One electron on the bare nuclei of C₃H₄Cl₂ (SMILES ClC1(Cl)CC1)

The 9 nuclei of C₃H₄Cl₂ are fixed by this idealized Z-matrix, in bohr and degrees:
Cl1
C2 Cl1 3.32
Cl3 C2 3.32 Cl1 114.2
C4 C2 2.84 Cl1 118.1 Cl3 146
C5 C4 2.84 C2 60 Cl1 108
H6 C4 2.05 C2 118.4 C5 −108
H7 C4 2.05 C2 118.4 C5 108
H8 C5 2.05 C2 118.4 C4 108
H9 C5 2.05 C2 118.4 C4 −108
One nonrelativistic electron in ℝ³ has H = −½Δ − Σ Zᵢ/rᵢ in atomic units. We enclose the deepest levels of this ion, C₃H₄Cl₂⁵⁵⁺.

Bounds are rounded outwards (lower ones down, upper ones up). Percentages come from the printed numbers.

Near a nucleus Z, the other 8 attract by Φ + U₁ + U₂ + …, where the multipole Uₗ has the angular mean square (Mₗrˡ)²/(2l+1), so M₁ is the field. Its 1s level should be near e = −Z²/2 − Φ. Distances are shown rounded, but all sums use them unrounded.
Cl1: Φ = 6/3.32 + 17/5.58 + 2×6/5.29 + 2×1/5.50 + 2×1/7.02 ≈ 7.774, so e ≈ −152.274. The fields, 0.55 from Cl3, 0.54 from C2, 0.21 from C4, 0.21 from C5 and 4 more, combine to M₁ = 1.46; M₂ = 0.281 and M₃ = 0.060.
Cl3: Φ = 17/5.58 + 6/3.32 + 6/5.29 + 6/5.28 + 1/7.03 + 1/5.50 + 1/7.01 + 1/5.48 ≈ 7.776, so e ≈ −152.276. The fields, 0.55 from Cl1, 0.54 from C2, 0.22 from C5, 0.21 from C4 and 4 more, combine to M₁ = 1.46; M₂ = 0.281 and M₃ = 0.060.

Cutting space into disjoint balls and their exterior, with Neumann conditions, lowers every level. For a nucleus alone in a ball of radius d, the slopes of hydrogen's regular s and p solutions at Zd give floors, in units of Z²: Cl (d = 0.9) has its first two levels above −0.501×289 and −0.126×289; C (d = 0.7) has no level under −0.522×36; H (d = 0.6) has no level under −2.557. In Cl1's ball the others attract by at most Σ Z/(distance − 0.9) ≈ 6/2.42 + 17/4.68 + 2×6/4.39 + 2×1/4.60 + 2×1/6.12, which rounds up to 9.7. The exterior's potential is harmonic, so it is lowest on some ball's surface. For each ball, here are that attraction, the floors under its first two levels, and the floor under the potential on its surface.
ball | others | first | second | surface
Cl1, Cl3 | 9.7 | −154.5 | −46.2 | −28.6
C2 | 19.8 | −38.6 | – | −28.4
C4, C5 | 15.1 | −33.9 | – | −23.7
H6 (the worst H) | 14.4 | −17.0 | – | −16.1
So at most 2 levels lie under ρ = −46.2, set by Cl1's second level, and the ground energy is at least −154.5, against −1568 for the united atom. The balls tried give no ρ a full hartree above the 1s levels of C, so those aren't enclosed.

With that count, Temple's lower bound lies about σ²/(−46.2 − e) under the energy of a trial function with variance σ². A plain 1s has σ² ≈ M₁²/Z² + 9M₂²/2Z⁴ + 45M₃²/Z⁶. The factor 1 + Σ Uₗ(1/(lZ²) + r/((l+1)Z)), over l ≤ L, cancels those multipoles and gains about 9M₁²/4Z⁴ + 15M₂²/2Z⁶ + 525M₃²/8Z⁸.
Cl1: σ² ≈ 1.46²/289 + 0.281²/18560 + 0.060²/536390 ≈ 0.0074, and with every remainder bounded it is at most 0.0075, costing 0.0075/106 = 7.1×10⁻⁵. Polarizing gains 5.7×10⁻⁵ + 2.5×10⁻⁸ + 3.4×10⁻¹¹, and leaves σ² ≤ 4.7×10⁻⁶, 3.2×10⁻⁸, 2.4×10⁻⁸ for L = 1, 2, 3.
Cl3: σ² ≈ 1.46²/289 + 0.281²/18560 + 0.060²/536390 ≈ 0.0074, and with every remainder bounded it is at most 0.0075, costing 0.0075/106 = 7.1×10⁻⁵. Polarizing gains 5.7×10⁻⁵ + 2.5×10⁻⁸ + 3.4×10⁻¹¹, and leaves σ² ≤ 4.7×10⁻⁶, 3.2×10⁻⁸, 2.4×10⁻⁸ for L = 1, 2, 3.

Lehmann's method treats the 2 functions together: if (H−λ)(H−ρ) is negative on the span of m of them, m levels lie between λ and ρ. Terms between sites are bounded by Cauchy–Schwarz. This and Ritz's upper bounds take 0.2 s of interval arithmetic. The table has each level's enclosure without polarization, its widths before rounding as L grows, and the best enclosure.
level | near | L=0 | widths at L=1, 2, 3 | best | width/Φ
1 | Cl3 | [−152.275885, −152.275814] | 4×10⁻⁸, 3×10⁻¹⁰, 2×10⁻¹⁰ | [−152.275871753, −152.275871752] | 1×10⁻⁸%
2 | Cl1 | [−152.274064, −152.273993] | 4×10⁻⁸, 3×10⁻¹⁰, 2×10⁻¹⁰ | [−152.274050797, −152.274050795] | 3×10⁻⁸%

Only the rounding of the Z-matrix makes Φ differ within {Cl1, Cl3}, which symmetry would make equivalent. To more digits Cl3's e is in [−152.2758141, −152.2758140], so level 1 lies between 5.76×10⁻⁵ and 5.78×10⁻⁵ below it. The balls' −154.5 was 1.5% too low.